Γ₈⊗(e + t₂) Jahn–Teller model with anharmonicity: fifth level of a sector

An electronic quartet is coupled to five degenerate vibrations aᵢ through Hermitian 4×4 matrices with ΓᵢΓₖ + ΓₖΓᵢ = 2δᵢₖ. Their number of quanta, N = Σaᵢ†aᵢ, has no cut-off, and in units of one quantum
H = N + 0.1N(N − 1) + 0.4ΣᵢΓᵢ(aᵢ + aᵢ†).
Enclose the fifth-lowest eigenvalue E among the states that H connects to a state with no quanta.

Bounds are rounded outwards (lower ones down, upper ones up). Gaps come from the printed numbers.

With A = ΣΓᵢaᵢ, anticommutation gives AA† + A†A = 2N + 5. So repeated A† generates a chain from N = 0, along which A†A takes the values 0, 5, 2, 7, 4, …. In this chain d(n) = ⟨n|H|n⟩ and β(n) = ⟨n−1|H|n⟩², counting sites from 0.
d(2j) = 2j + 0.1(2j)(2j−1) = 0.4j² + 1.8j, β(2j) = 0.16(2j).
d(2j+1) = (2j+1) + 0.1(2j+1)(2j) = 0.4j² + 2.2j + 1, β(2j+1) = 0.16(2j+5).
Thus d = 0, 1, 2.2, 3.6, 5.2, 7, 9, 11.2, … and β = 0, 0.8, 0.32, 1.12, 0.64, 1.44, 0.96, 1.76, ….

For any weight q > 0, a link can lower the energy by at most qψ(n)² + (β/q)ψ(n−1)², by a completed square. So H ≥ diag R, with R(n) = d(n) − q(n) − β(n+1)/q(n+1) and q(0) = 0. For the tail, q(2j) = 0.4(2j) and q(2j+1) = 0.16(2j+5) give
R(2j) = 0.4j² + 1.8j − 0.4(2j) − 1 = 0.4j² + j − 1,
R(2j+1) = 0.4j² + 2.2j + 1 − 0.16(2j+5) − 0.4 = 0.4j² + 1.88j − 0.2.
Beyond site 7, R(n) ≥ R(8) = 9.4 ≥ x = 5.008, so there the pivots of H − x, eliminated inwards by p(n) = d(n) − x − β(n+1)/p(n+1), are at least q(n). From q(8) = 3.2, rounding down:
p(7): 6.192 − 1.28/3.2 → 5.792
p(6): 3.992 − 1.76/5.792 → 3.688
p(5): 1.992 − 0.96/3.688 → 1.731
p(4): 0.192 − 1.44/1.731 → −0.64
p(3): −1.408 + 0.64/0.64 → −0.408
p(2): −2.808 + 1.12/0.408 → −0.063
p(1): −4.008 + 0.32/0.063 → 1.071
p(0): −5.008 − 0.8/1.071 → −5.755
With four negative pivots, Sylvester's law of inertia allows at most four levels below x, so E ≥ 5.008.

Cutting the chain after site 7 can only raise each level (Ritz). At x = 5.01, rounding up:
p(7): 6.19 → 6.19
p(6): 3.99 − 1.76/6.19 → 3.706
p(5): 1.99 − 0.96/3.706 → 1.731
p(4): 0.19 − 1.44/1.731 → −0.641
p(3): −1.41 + 0.64/0.641 → −0.411
p(2): −2.81 + 1.12/0.411 → −0.084
p(1): −4.01 + 0.32/0.084 → −0.2
p(0): −5.01 + 0.8/0.2 → −1.01
Five are negative, so E < 5.01.

Likewise, with more digits and enough sites to converge, for levels 1 to 6:
level | uncoupled | lower | upper
1 | 0 | −0.5593 | −0.5592
2 | 1 | 1.1405 | 1.1406
3 | 2.2 | 1.9715 | 1.9716
4 | 3.6 | 3.7427 | 3.7428
5 | 5.2 | 5.0092 | 5.0093
6 | 7 | 7.1401 | 7.1402
Levels 2 and 3 stay at least 0.830 apart.

Levels 4 to 6 have the mean spacing D ≈ 1.70. Each row is a separate certificate, whose pivots keep more digits than the worked ones.
last site kept | lower (pivots) | upper (chain cut there) | gap/D | time
4 | 4.91 | 5.59 | 0.40 | 3 ms
5 | 4.977 | 5.062 | 0.050 | 3 ms
6 | 4.996 | 5.014 | 0.011 | 3 ms
7 | 5.00906 | 5.00936 | 1.8e-4 | 3 ms
8 | 5.009236 | 5.009251 | 8.8e-6 | 3 ms
9 | 5.009247928 | 5.009248019 | 5.4e-8 | 3 ms

The uncertified eigenvector's largest weights are 44% on site 4, 28% on site 3 and 21% on site 5, with ⟨N⟩ ≈ 3.87.